A Delsarte–Yudin test of the 3-element subsets of 6 objects as a ground state of exp(−2r²) on S⁴

N = 20 classical particles lie on the unit sphere in ℝ⁵, and r is the chord between two. The energy E sums exp(−2r²) over all 190 pairs, and E₀ is its minimum. The candidate is the vectors in ℝ⁶ with 3 entries 3 and 3 entries −3, normalized, in the hyperplane of zero sum.

Bounds are rounded outwards (lower ones down, upper ones up). Unlike other decimals, differences from a bound (also as percentages) use its printed value.

Each has squared length 54. Moving j of the positive entries, in C(3, j) C(3, j) ways, lowers the dot product by 36j, so the inner product of the unit vectors is 1 − (2/3)j.

With t = x·y = 1 − r²/2, a pair has f(t) = exp(4t − 4). The zonal polynomials of S⁴ are P₁ = t, P₂ = (5t² − 1)/4, P₃ = (7t³ − 3t)/4, P₄ = (21t⁴ − 14t² + 1)/8, … Decimals are calculated from unrounded values, and then rounded.
t | partners n | f | P₂ | P₃ | P₄
−1 | 1 | 0.00033546 | 1 | −1 | 1
−1/3 | 9 | 0.0048279 | −1/9 | 5/27 | −1/27
1/3 | 9 | 0.069483 | −1/9 | −5/27 | −1/27
So E/N = ½ Σ n f = 0.33457. The candidate's structure factors S_k = 1 + Σ n P_k are S₁ = 0, S₂ = 0, S₃ = 0, S₄ = 4/3, so it's a 3-design. Any configuration's S_k are sums of squares, and for h = Σ c_k P_k,
2E/N = 20c₀ − h(1) + Σ n (f − h) + Σ_(k≥1) c_k S_k.
A bound needs h ≤ f and c₁, c₂, … ≥ 0.

Interpolating f at its own −1, −1/3, −1/3, 1/3, 1/3 gives Newton coefficients 0.00033546, 0.0067387, 0.01886, 0.073236, 0.11936, and h = 0.060797 + 0.17075 P₁ + 0.19761 P₂ + 0.13279 P₃ + 0.045469 P₄. It proves E₀/N ≥ 0.3042, and misses the candidate by (c₄S₄)/2 ≈ 0.030.

In an ideal 3-design, the 19 partners would have Σt = −1, Σt² = 3, Σt³ = −1. Gauss quadrature puts them at the roots of 7t² + 2t − 1, that is at −0.5469, 0.2612, with weights 7.38, 11.62. Let h touch f nearby. The divided differences of f at −1/2, −1/2, 1/4, 1/4 are
order 0: 0.0024788, 0.0024788, 0.049787, 0.049787
order 1: 0.009915, 0.063078, 0.19915
order 2: 0.070884, 0.18143
order 3: 0.14739
Newton's products expand as
t + 1/2 = 1/2 + P₁
(t + 1/2)² = 9/20 + P₁ + (4/5) P₂
(t + 1/2)²(t − 1/4) = 7/80 + (3/7) P₁ + (3/5) P₂ + (4/7) P₃
So h = 0.052231 + 0.14397 P₁ + 0.14514 P₂ + 0.084224 P₃. The slack f − h = (t + 1/2)²(t − 1/4)² f⁽⁴⁾(ξ)/24 is nonnegative, like every derivative of f. Hence E₀/N ≥ (20c₀ − h(1))/2 ≈ (20 × 0.052231 − 0.4256)/2, and
0.3095 ≤ E₀/N ≤ 0.3346.

These bounds differ by 0.0251, which is 7.5% of the 0.334 saved over random positions. Of the slack, 62.2% comes from t = −1, 20.1% from t = −1/3 and 17.7% from t = 1/3. The candidate is not a ground state: numerical descent reaches a verified E/N ≤ 0.3164, which is below the candidate's E/N by 0.0182, or 73% of the gap. So 0.3095 ≤ E₀/N ≤ 0.3164.

Lower degrees give 0.14 (degree 1, contacts at −0.053) and 0.23 (degree 2, contacts at −1, 0.111).